Certifying the spin gap of a C₁₄H₁₄ hydrocarbon with one hexagon in the Hubbard model

The molecule is C₁₄H₁₄, with the SMILES C=CC(=C)C(C=C)=Cc1ccccc1. Its 14 carbons, numbered in that order, have one π orbital each, and the 14 bonds are 1–2–3–4, 5–6–7, 8–9–…–14, 3–5, 5–8 and 9–14. The Hamiltonian is H = −Σ tᵢⱼhᵢⱼ + U Σ nᵢ↑nᵢ↓, where hᵢⱼ = Σσ (c†ᵢσ cⱼσ + h.c.) hops along a bond. The hopping tᵢⱼ is 1.1 on 1–2, 3–4, 5–8 and 6–7, 0.9 on 2–3, 3–5, 5–6 and 8–9, and 1 on the other bonds, with U = 1.

For 14 π electrons in this finite lattice model, E(M) is the lowest energy with Sᶻ = M, that is, with total spin at least M. Is the ground state a singlet, and by what margin?

Bounds are rounded outwards (lower ones down, upper ones up). Gaps and percentages come from the rounded numbers.

The Hückel levels are ±2.202, ±1.958, ±1.449, ±1.181, ±1, ±0.816 and ±0.486, so 14 free electrons close a shell below a gap of 0.972. Atom by atom, the frontier orbitals are (0.20, 0.09, −0.20, −0.45, 0.35, −0.16, −0.36, 0.44, −0.19, −0.25, 0.07, 0.28, 0.07, −0.25) at −0.486 and (0.20, −0.09, −0.20, 0.45, −0.35, −0.16, 0.36, 0.44, 0.19, −0.25, −0.07, 0.28, −0.07, −0.25) at 0.486. Atoms 1, 3, 6, 8, 10, 12 and 14 form one sublattice, against seven in the other, so Lieb's theorem gives S = 0, but not the size of the gap.

Free electrons have −18.18 at M = 0 and −17.21 at M = 1. With the interaction, matrix-product states of bond dimension 200 give E(0) ≤ −14.961 and E(1) ≤ −14.101.

The trial states suggest Δ = E(1) − E(0) ≈ 0.860, but a positive lower bound on Δ needs a lower bound on E(1) above −14.961. We minimize ⟨H⟩ over moments for which ⟨A†B⟩ is a positive semidefinite matrix, and verify the dual solution in interval arithmetic. The sector enters as ⟨A†Z⟩ = 0 for Z = Σnᵢ − 14 and, for M = 1, the total Sᶻ − 1. Moments are averaged over particle–hole conjugation and the symmetry (10↔14, 11↔13). Rung 0 draws A and B from 1, cᵢσ, nᵢ, nᵢ↑nᵢ↓, cᵢ↑cᵢ↓ and the spins Sᵢ, and each later rung adds a family, all together with adjoints, spin-rotated images and i ↔ j.

rung | added | moments | seconds | E(0) ≥ | E(1) ≥ | Δ ≥ | Δ ≤
0 | – | 325 and 574 | 0.3 | −18.185 | −17.213 | −2.252 | 4.084
1 | nᵢ↓cᵢ↑ on the 14 atoms | 424 and 779 | 0.4 | −15.098 | −14.382 | 0.579 | 0.997
2 | Sᶻᵢcⱼ↑ + S⁻ᵢcⱼ↓ on the 14 bonds | 763 and 1498 | 2.4 | −15.019 | −14.227 | 0.734 | 0.918
3 | Sᶻᵢcₖ↑ + S⁻ᵢcₖ↓ on the 17 pairs i, k two bonds apart | 1461 and 2949 | 14 | −14.992 | −14.195 | 0.766 | 0.891
4 | c†ⱼ↓cᵢ↑cᵢ↓ on the 14 bonds | 2198 and 4496 | 42 | −14.990 | −14.178 | 0.783 | 0.889

Rung 1 is the first to prove Δ > 0, and the last bracket is 12% as wide as the expected gap. So the ground state is a singlet, and these bounds put every other spin at least 0.783 higher. The differences of each rung's two lower bounds, 0.716, 0.792, 0.797 and 0.812 from rung 1 on, are only estimates. At rung 2, a rotation-invariant mixture with only ⟨S²⟩ ≥ 2 has 763 moments and gives E(1) ≥ −15.019, a loss of 0.792.

Some uncertified moments at rung 4, beside the symmetry-averaged trial states', are:

moment | M = 0, optimum | M = 0, trial | M = 1, optimum | M = 1, trial
⟨Sᶻ₁⟩ | 0.000 | 0.000 | 0.050 | 0.037
⟨Sᶻ₂⟩ | 0.000 | 0.000 | 0.008 | 0.003
⟨Sᶻ₃⟩ | 0.000 | 0.000 | 0.031 | 0.025
⟨Sᶻ₄⟩ | 0.000 | 0.000 | 0.221 | 0.230
⟨Sᶻ₅⟩ | 0.000 | 0.000 | 0.116 | 0.127
⟨Sᶻ₆⟩ | 0.000 | 0.000 | 0.010 | 0.005
⟨Sᶻ₇⟩ | 0.000 | 0.000 | 0.132 | 0.138
⟨Sᶻ₈⟩ | 0.000 | 0.000 | 0.205 | 0.228
⟨h₁₂⟩ | 1.825 | 1.828 | 1.725 | 1.764
⟨h₂₃⟩ | 0.700 | 0.695 | 0.803 | 0.768
⟨h₃₄⟩ | 1.689 | 1.699 | 1.305 | 1.310
⟨h₃₅⟩ | 0.695 | 0.684 | 0.969 | 1.003
⟨h₅₆⟩ | 0.739 | 0.731 | 0.951 | 0.958
⟨h₅₈⟩ | 1.569 | 1.583 | 0.978 | 0.913
⟨h₆₇⟩ | 1.804 | 1.810 | 1.591 | 1.598
⟨h₈₉⟩ | 0.784 | 0.769 | 1.052 | 1.070

For other values of U the first rungs give these lower bounds on Δ.

U | E(0) ≤ | E(1) ≤ | difference | rung 1 | rung 2
2 | −12.283 | −11.525 | 0.758 | 0.059 | 0.452
4 | −8.452 | −7.899 | 0.553 | −0.654 | −0.021
8 | −4.817 | −4.524 | 0.293 | −0.888 | −0.285
16 | −2.509 | −2.363 | 0.146 | −0.595 | −0.215